A spin glass with unequal bonds on the triangular lattice, repeating every 12 sites

The infinite triangular lattice consists of the integer points (x, y), with metric R² = x² + xy + y². Spins σ = ±1 have H = −Σ J σσ′, with bonds on the pairs at R² = 1. The couplings have periods (4,0) and (0,3). Counting x from 0 along each row, the rows y = 0 to 2 of a cell are abcd, efgh, ijkl. Two letters name a bond, which may cross into the next cell. Unless listed, J = 1.

Sample 1: J = −1 on ah, gj, hk, hl; J = −2 on bj, eh; J = 2 on bk, cl, dh, ei, fg, il; J = −3 on bc, be, fi, fj; J = 3 on ad, cd, cg, jk, kl.
Sample 2: J = −1 on ad, di, fg, gj, hl; J = −2 on bf, cf, gk; J = 2 on ae, aj, cl, dh, dl, jk; J = −3 on dg, eh, el; J = 3 on ah, kl.
Sample 3: J = −1 on ab, ah, ai, cd, dg, di, jk; J = −2 on dh, gk; J = 2 on ae, aj, cf, dl, fi, gh, hk; J = 3 on eh, el, fg, hl, ij, il.
Sample 4: J = −1 on cd, ef; J = 2 on ad, cf, ck, dh, ei, fg, gj, ij, kl; J = −3 on bj; J = 3 on ah, fj, gh, gk, hk, il.

Bound each sample's ground-state energy per cell, E₀, over all configurations of the infinite lattice.

Per cell, E = −S + 2W, where S is the sum of the strengths |J|, and W is that sum over the broken (positive) terms. A loop with a negative product of J is frustrated: it must break a bond. If such loops are weighted so that those through each term add to at most its strength, their total weight is at most W. Those tried here repeat no letter, and loops must close in the infinite lattice.

Sample 1 has S = 62. Its shortest candidates have 3 terms (abe, abj, adh, bcf, bck, bef, bjk, efi, ghk, gjk), and the best weights give W ≥ 7. Breaking ab, ah, bk, cf, ef, gk in every cell would pay for these, but gives adhe no break. Allowing up to 4, 5 terms (22, 58 candidates) gives 8, 9.
The certificate puts weight 1 on abj, adh, bjk, bck, efi, ghk, adhe, bcgf, bcfie. So E₀ ≥ −62 + 2·9 = −44.
Setting σ = +1 only on e, i, j, k, l, and reversing all spins with each step of (0,3), breaks ae, ah, bc, bj, ef, gk, so W = 9 and E₀ = −44. The shortest loops proved 78% of W. A ground state can break terms with spare strength only at zero density, and here these are ad, ai, be, cd, cg, cl, dg, di, dl, eh, el, fg, fi, fj, gj, hl, ij, il, jk, kl.

Sample 2 has S = 55. Its shortest candidates have 3 terms (adh, aeh, bef, cdg, dgh, dil, ehl, eil, ghk, hkl), and the best weights give W ≥ 8. Breaking ad, ae, be, cd, gh, hl, il in every cell would pay for these, but gives ahdi no break. Allowing up to 4, 5 terms (22, 54 candidates) gives 19/2, 10.
The certificate puts weight 2 on aeh; 1 on adh, bef, eil, ehl, ghk, cgdl, cfgdl, cdgjf. So E₀ ≥ −55 + 2·10 = −35.
Setting σ = −1 only on a, b, c, e, g, and reversing all spins with each step of (0,3), breaks ah, cd, dl, ef, ei, gh, hl, so W = 10 and E₀ = −35. The shortest loops proved 80% of W. Strength is spare on ab, ai, aj, bc, bf, bj, bk, ck, dh, di, el, fi, gk, ij, jk, kl.

Sample 3 has S = 57. Its shortest candidates have 3 terms (abe, abj, aeh, aij, bjk, cdl, dil, ghk), and the best weights give W ≥ 8. Breaking ah, ai, be, bj, cd, di, gh in every cell would pay for these, but gives abfe no break. Allowing up to 4 terms (22 candidates) gives 9.
The certificate puts weight 2 on ghk; 1 on aeh, aij, abe, bjk, adij, cgdl, cdlk. So E₀ ≥ −57 + 2·9 = −39.
Setting σ = +1 only on d breaks ab, ad, ah, ai, dl, gk, jk, so W = 9 and E₀ = −39. The shortest loops proved 89% of W. Strength is spare on bc, bf, cf, dh, ef, eh, ei, el, fg, fi, fj, gj, hl, ij, il.

Sample 4 has S = 59. Its shortest candidates have 3 terms (abj, bef, bjk, cdg, cdl, efi), and the best weights give W ≥ 4. Breaking ab, bk, cd, ef in every cell would pay for these, but gives aebj no break. Allowing up to 4 terms (18 candidates) gives 5.
The certificate puts weight 1 on abj, bef, cdg, bjgk, bckj. So E₀ ≥ −59 + 2·5 = −49.
Setting σ = +1 on the whole cell breaks bj, cd, ef, so W = 5 and E₀ = −49. The shortest loops proved 80% of W. Strength is spare on ad, ae, ah, ai, cf, ck, cl, dh, di, dl, eh, ei, el, fg, fi, fj, gh, gj, gk, hk, hl, ij, il, kl.

All this took 0.3 s, with the cell's loops already listed.